Ising model on the stretched triangular lattice, with J₁, J₂, J₃, J₄, J₅ and J₇

The infinite stretched triangular lattice consists of the integer points (x, y) with x + y even, with metric R² = x² + 5y². Each site has a spin σ = ±1, and H = Σ J σᵢσⱼ, counting each pair once, with couplings labelled by symmetry class.

class | R² | example | pairs per site
1 | 4 | (0,0) to (2,0) | 1
2 | 6 | (0,0) to (1,1) | 2
3 | 14 | (0,0) to (3,1) | 2
4 | 16 | (0,0) to (4,0) | 1
5 | 20 | (0,0) to (0,2) | 1
7 | 30 | (0,0) to (5,1) | 2

Bound the ground-state energy per site, E₀, for (J₁, J₂, J₃, J₄, J₅, J₇) = (4, 2, −1, 1, 1, 1), (3, −1, 1, 1, 1, −1), (4, 1, 1, 3, 4, 2), (3, 1, 1, 1, −1, 1) and (10, 3, 7, 9, −11, 6).

With spatial averages C = ⟨σᵢσⱼ⟩, the energy per site is E = J₁C₁ + 2J₂C₂ + 2J₃C₃ + J₄C₄ + J₅C₅ + 2J₇C₇. An inequality that holds in every state of a small cluster can be averaged over all the cluster's symmetry images. That makes it a linear constraint on these moments in any configuration, periodic or not. Below, a, b, c, … are the values on a cluster's sites, in order, and brackets give the classes of their pairs. Each step adds a constraint that the last optimum violates, and minimizes E again. The steps were picked from a wider search, with the final certificate known.

For (4, 2, −1, 1, 1, 1), E = 4C₁ + 4C₂ − 2C₃ + C₄ + C₅ + 2C₇. Term by term, E ≥ −14 at the moments (C₁, C₂, C₃, C₄, C₅, C₇) = (−1, −1, 1, −1, −1, −1).
On the triangle a (0,0), b (2,0), c (1,1) [ab in class 1; ac, bc in 2], ⟨(a+b+c)²⟩ = 3 + 2C₁ + 4C₂ ≥ 1, as the sum is odd, so L₁ = 1 + C₁ + 2C₂ ≥ 0. It was −2 at the last optimum; now linear programming gives E ≥ −10 at (−1, 0, 1, −1, −1, −1).
On the triangle a (0,0), b (3,1), c (0,2) [ab, bc in 3; ac in 5], (a−b+c)² ≥ 1 gives L₂ = 1 − 2C₃ + C₅ ≥ 0. It was −2; now E ≥ −8 at (−1, 0, 1, −1, 1, −1).
On (−2,0), (0,0), (2,0) [ab, bc in 1; ac in 4], (a+b+c)² ≥ 1 gives L₃ = 1 + 2C₁ + C₄ ≥ 0. It was −2; now E ≥ −6 at (−1, 0, 1, 1, 1, −1).
On (−2,0), (0,0), (1,1) [ab in 1; bc in 2; ac in 3], (a+b−c)² ≥ 1 gives L₄ = 1 + C₁ − C₂ − C₃ ≥ 0. It was −1, but (−1, 0, 0, 1, −1, −1) still reaches −6.
On (0,0), (5,1), (0,2) [ac in 5; ab, bc in 7], (a+b+c)² ≥ 1 gives L₅ = 1 + C₅ + 2C₇ ≥ 0. It was −2, but (−1/3, −1/3, 1, −1/3, 1, −1) still reaches −6.
On (0,0), (2,0), (−3,1) [ab in 1; ac in 3; bc in 7], (b+c−a)² ≥ 1 gives L₆ = 1 − C₁ − C₃ + C₇ ≥ 0. It was −2/3; now E ≥ −11/2 at (−1/2, −1/4, 3/4, 0, 1/2, −3/4).
The certificate is E + 11/2 = (9/4)L₁ + (3/8)L₂ + L₃ + (1/2)L₄ + (5/8)L₅ + (3/4)L₆, in which no term is negative. From above, a search of periodic cells suggests σ = −1 only where x + 3y ≡ 0, 2, 6, 12 mod 16 (8-site cell). Per cell 6 of 8, 10 of 16, 2 of 16, 4 of 8, 2 of 8 and 14 of 16 pairs are antiparallel, which matches the optimum, so E₀ = −11/2.
Relative to the ordering energy (a uniformly random configuration’s energy minus this one’s), 11/2, the gap went 155%, 82%, 45%, 9.1%, 9.1%, 9.1%, 0, and dropping one constraint reopens it to 82% (L₁), 9.1% (L₂), 18% (L₃), 9.1% (L₄), 9.1% (L₅) or 9.1% (L₆). As C₂ = −1/4 + (3/8)L₁ + (1/16)L₂ − (1/4)L₄ − (1/16)L₅ + (1/8)L₆, any configuration within ε of E₀ has −1/4 − (1/2)ε ≤ C₂ ≤ −1/4 + (1/6)ε.

For (3, −1, 1, 1, 1, −1), E = 3C₁ − 2C₂ + 2C₃ + C₄ + C₅ − 2C₇. With L₁ to L₆, E ≥ −9 at (−1, 1, −1, 1, −1, 1).
On the sites of L₂, (a+b+c)² ≥ 1 gives L₇ = 1 + 2C₃ + C₅ ≥ 0. It was −2; now E ≥ −7 at (−1, 1, −1, 1, 1, 1).
On (0,0), (4,0), (1,1) [ac in 2; bc in 3; ab in 4], (b+c−a)² ≥ 1 gives L₈ = 1 − C₂ + C₃ − C₄ ≥ 0. It was −2; now E ≥ −19/3 at (−1/3, 1, −1/3, −1/3, −1/3, 1).
On (−4,0), (0,0), (1,1) [bc in 2; ab in 4; ac in 7], (a+b−c)² ≥ 1 gives L₉ = 1 − C₂ + C₄ − C₇ ≥ 0. It was −4/3; now E ≥ −39/7 at (−5/7, 3/7, −1/7, 3/7, −5/7, 1).
On the sites of L₅, (a−b+c)² ≥ 1 gives L₁₀ = 1 + C₅ − 2C₇ ≥ 0. It was −12/7; now E ≥ −9/2 at (−1/2, 3/4, −1/4, 0, −1/2, 1/4).
The certificate is E + 9/2 = (3/2)L₃ + (3/8)L₇ + (5/4)L₈ + (3/4)L₉ + (5/8)L₁₀. Take σ = −1 only where 3x − y ≡ 0, 2, 4, 6 mod 16 (8-site cell). Per cell 6 of 8, 6 of 16, 14 of 16, 4 of 8, 2 of 8 and 2 of 16 pairs are antiparallel, and the moments are (−1/2, 1/4, −3/4, 0, 1/2, 3/4), so E₀ = −9/2.
Relative to the ordering energy, 9/2, the gap went 100%, 56%, 41%, 24%, 0, and dropping one constraint reopens it to 33% (L₃), 17% (L₇), 56% (L₈), 33% (L₉) or 24% (L₁₀). The simpler choice of σ = +1 only where x ≡ 0, 1 mod 5 (5-site cell) has moments (−3/5, 1/5, −3/5, 1/5, 1, 1), so the certificate's nonzero term is L₇ = 4/5, and it lies (3/8)·(4/5) = 3/10 above the lower bound.

For (4, 1, 1, 3, 4, 2), E = 4C₁ + 2C₂ + 2C₃ + 3C₄ + 4C₅ + 4C₇. With L₁ to L₁₀, E ≥ −8 at (0, −1/2, 0, −1, −1, 0).
On (0,0), (1,1), (0,2) [ab, bc in 2; ac in 5], (a+b+c)² ≥ 1 gives L₁₁ = 1 + 2C₂ + C₅ ≥ 0. It was −1; now E ≥ −7 at (0, −1/2, −1/2, −1, 0, −1/2).
The certificate is E + 7 = 2L₃ + 2L₅ + L₇ + L₁₁ + (1 + C₄). Take σ = −1 only where x + 2y ≡ 0, 1, 3, 6 mod 8 (8-site cell). Per cell 4 of 8, 8 of 16, 8 of 16, 8 of 8, 8 of 8 and 8 of 16 pairs are antiparallel, and the moments are (0, 0, 0, −1, −1, 0), so E₀ = −7.
Relative to the ordering energy, 7, the gap went 14%, 0, and dropping one constraint reopens it to 57% (L₃), 57% (L₅), 29% (L₇) or 14% (L₁₁). The simpler choice of σ = −1 only where x − y ≡ 0, 2 mod 8 (4-site cell) has moments (0, 1/2, −1/2, −1, 0, −1/2), so the certificate's nonzero term is L₁₁ = 2, and it lies 2 above the lower bound.

For (3, 1, 1, 1, −1, 1), E = 3C₁ + 2C₂ + 2C₃ + C₄ − C₅ + 2C₇. With L₁ to L₁₁, E ≥ −7 at (−3/5, −1/5, −1, 1/5, 1, −1).
On the sites of L₆, (a+b+c)² ≥ 1 gives L₁₂ = 1 + C₁ + C₃ + C₇ ≥ 0. It was −8/5; now E ≥ −5 at (0, −1/2, −1, −1, 1, 0).
On the sites of L₈, (a+b+c)² ≥ 1 gives L₁₃ = 1 + C₂ + C₃ + C₄ ≥ 0. It was −3/2; now E ≥ −33/7 at (−1/7, −3/7, 1/7, −5/7, 1, −1).
On the sites of L₉, (a+b+c)² ≥ 1 gives L₁₄ = 1 + C₂ + C₄ + C₇ ≥ 0. It was −8/7; now E ≥ −13/3 at (−1/3, −1/3, −1/3, −1/3, 1, −1/3).
On a (−2,0), b (0,0), c (2,0), d (1,1), e (3,1) [ab, bc, de in 1; bd, cd, ce in 2; ad, be in 3; ac in 4; ae in 7], ⟨(a+b+c+d+e)²⟩ = 5 + 6C₁ + 6C₂ + 4C₃ + 2C₄ + 2C₇ ≥ 1, so L₁₅ = 2 + 3C₁ + 3C₂ + 2C₃ + C₄ + C₇ ≥ 0. It was −4/3; now E ≥ −19/5 at (−3/5, −1/5, 3/5, 1/5, 1, −1).
The certificate is E + 19/5 = (1/5)L₃ + (4/5)L₁₂ + (1/5)L₁₄ + (3/5)L₁₅ + (1 − C₅) + (2/5)(1 + C₇). Take σ = −1 only where x ≡ 0, 1, 3, 4, 7 mod 10 (10-site cell). Per cell 8 of 10, 12 of 20, 4 of 20, 4 of 10, 0 of 10 and 20 of 20 pairs are antiparallel, which matches the optimum, so E₀ = −19/5.
Relative to the ordering energy, 19/5, the gap went 84%, 32%, 24%, 14%, 0, and dropping one constraint reopens it to 24% (L₁₂), 5.3% (L₁₄) or 14% (L₁₅). Dropping just L₃ costs nothing. For general couplings the multipliers are (2J₁ − 2J₂ − 4J₃ + J₄)/5 on L₃, (14J₃ + 4J₄ − 2J₁ − 8J₂)/5 on L₁₂, (6J₃ + 6J₄ − 3J₁ − 2J₂)/5 on L₁₄, (J₁ + 4J₂ − 2J₃ − 2J₄)/5 on L₁₅, −J₅ on (1 − C₅) and (4J₁ + 6J₂ − 18J₃ − 8J₄ + 10J₇)/5 on (1 + C₇). Varying J₄ alone, the proof holds for 5/6 ≤ J₄ ≤ 5/4.

For (10, 3, 7, 9, −11, 6), E = 10C₁ + 6C₂ + 14C₃ + 9C₄ − 11C₅ + 12C₇. With L₁ to L₁₅, E ≥ −30 at (0, 1/2, −1/2, −1, 1, −1/2).
The certificate is E + 30 = 10L₁₂ + 4L₁₃ + 2L₁₄ + 3(1 + C₄) + 11(1 − C₅). Take σ = −1 only where x ≡ 0, 1, 2, 3 mod 8 (8-site cell). Per cell 4 of 8, 4 of 16, 12 of 16, 8 of 8, 0 of 8 and 12 of 16 pairs are antiparallel, which matches the optimum, so E₀ = −30.
Relative to the ordering energy, 30, dropping one constraint reopens the gap to 35% (L₁₂), 11% (L₁₃) or 6.7% (L₁₄). For general couplings the multipliers are (J₁ + J₂ − J₃ − J₇)/2 on L₃, J₃ + J₇ − J₂ on L₁₂, J₂ + J₃ − J₇ on L₁₃, J₂ − J₃ + J₇ on L₁₄, (J₃ + 2J₄ + J₇ − J₁ − 5J₂)/2 on (1 + C₄) and −J₅ on (1 − C₅). Varying J₂ alone, the proof holds for 3 ≤ J₂ ≤ 21/5.

The searches whose results were kept took 0.01 s, with candidate clusters and inequalities already listed.